Sturmian bounds for H₄³⁺ as a piece of the face-centred cubic lattice

Nuclei 1–4, each of charge 1, are fixed at (0,1,0), (1,0,0), (1,1,1) and (2,2,1), in units of 4/√2. An electron in ℝ³, at distances r₁, …, r₄ from them, has H = −½Δ − 1/r₁ − 1/r₂ − 1/r₃ − 1/r₄ in atomic units. We enclose its ground energy E.

Bounds are rounded outwards (lower ones down, upper ones up), and the ratios Mv/v up for E's lower bound and down for its upper one. Gaps and percentages of −E come from the printed bounds.

The point group Cs makes the sites within {1,2} equivalent. The table gives the distances Rᵢⱼ, the potential of the other charges Zⱼ, and ⟨H⟩ (rounded up) in each nucleus's own 1s orbital. Distances, overlaps and matrices are shown rounded, but used unrounded.
site | to 1 | to 2 | to 3 | to 4 | Σ Zⱼ/Rᵢⱼ | 1s energy
1 | 0 | 4 | 4 | 6.93 | 0.644 | −1.14
3 | 4 | 4 | 0 | 4 | 0.750 | −1.24
4 | 6.93 | 6.93 | 4 | 0 | 0.539 | −1.03
Site 3 gives E ≤ −1.24, and merging all 4 units of charge gives E ≥ −8.

In the inner product of −½Δ + k²/2, k/rᵢ = Σₙ Pᵢₙ/n, where Pᵢₙ projects on the n² Sturmians of shell n about site i (hydrogen orbitals, all with exponent k). So H ≥ −k²/2 exactly when K = Σ ZᵢPᵢₙ/n is at most k (Birman–Schwinger). Past shell N, replacing 1/n by 1/(N+1) raises K and gives a lower bound on E, while replacing it by 0 gives an upper bound. As Σₙ Pᵢₙ = 1, either leaves a finite matrix.

For N = 1, K ≤ 2 + ½Σ ZᵢPᵢ₁, and that sum's nonzero eigenvalues are those of Mᵢⱼ = S(Rᵢⱼ)Zⱼ, with the overlap S(R) = (1+kR)e^(−kR). For a positive v, the top one lies between the least and greatest (Mv)ᵢ/vᵢ (Collatz–Wielandt). At k = 2.55, S(4) = 0.00042 and the rest are under 0.0005. With v = 1 the greatest ratio is 1.002. So K ≤ 2 + 1.002/2 ≤ 2.55, and E ≥ −3.25125.
For the upper bound, K ≥ Σ ZᵢPᵢ₁. At k = 1.12, S(4) = 0.062 and S(6.93) = 0.0037. Here are M, with its columns summed over equivalent sites, and a v:
M | 1,2 | 3 | 4 | v | Mv/v
1 | 1.062 | 0.062 | 0.004 | 1 | 1.124
3 | 0.124 | 1 | 0.062 | 1 | 1.124
4 | 0.007 | 0.062 | 1 | 0 | –
So K reaches 1.124 ≥ 1.12, and E ≤ −0.6272.

More shells, with k tuned, give these bounds in interval arithmetic. Only functions invariant under Cs are needed, as the ground state is positive.
N | functions | tail 4/(N+1) | lower | upper | gap/(−E) | time
1 | 3 | 2 | −3.13 | −0.64 | 193% | 10 ms
2 | 13 | 4/3 | −2.01 | −0.78 | 95% | 10 ms
3 | 34 | 1 | −1.58 | −0.98 | 47% | 10 ms
4 | 70 | 4/5 | −1.41 | −1.13 | 22% | 20 ms
6 | 203 | 4/7 | −1.324 | −1.254 | 5.4% | 50 ms
8 | 444 | 4/9 | −1.307 | −1.276 | 2.4% | 0.1 s
12 | 1378 | 4/13 | −1.2983 | −1.2883 | 0.78% | 2.6 s
13 | 1729 | 2/7 | −1.2975 | −1.2894 | 0.63% | 6.2 s
From N = 8 to 13 the gap falls like N^−2.8. The upper bound passes site 3's −1.24 by N = 6. An uncertified Ritz calculation in 208 Gaussians gives −1.2943.

A cut only misprices the weight beyond it. Here, uncertified, are the N = 13 trial state's weights ⟨Pᵢₙ⟩ in percent, the Gaussians' ⟨1/rᵢ⟩ = −∂E/∂Zᵢ, and the same derivative of the N = 2 lower bound.
site | n=1 | 2 | 3 | 4 | 5 | 6 | 7 | n>7 | ⟨1/rᵢ⟩ | at N=2
1 | 10.9 | 10.8 | 19.3 | 26.0 | 16.1 | 5.5 | 3.5 | 7.9 | 0.367 | 1.02
3 | 53.3 | 20.3 | 10.6 | 8.1 | 3.3 | 1.2 | 1.1 | 2.1 | 0.746 | 1.16
4 | 1.2 | 2.5 | 9.3 | 22.8 | 28.0 | 16.0 | 6.2 | 14.0 | 0.227 | 0.754
So ⟨−½Δ⟩ ≈ −1.294 + 2×0.367 + 0.746 + 0.227 ≈ 0.41. Cutting only some sites from 8 shells to 2 drops the lower bound from −1.307 to −1.683 for {1,2} (29% of −E), −1.492 for {4} (14%) and −1.382 for {3} (5.8%).

Changing the charge of {4}, at N = 8:
charge | E
0.25 | [−1.152, −1.129]
0.5 | [−1.201, −1.175]
0.75 | [−1.252, −1.223]
1 | [−1.307, −1.276]
1.25 | [−1.410, −1.338]
1.5 | [−1.79, −1.53]
E is concave in it, with slope −⟨1/r₄⟩. So the chords from 1 to 0.25 and 1.25 prove 0.16 ≤ ⟨1/r₄⟩ ≤ 0.536.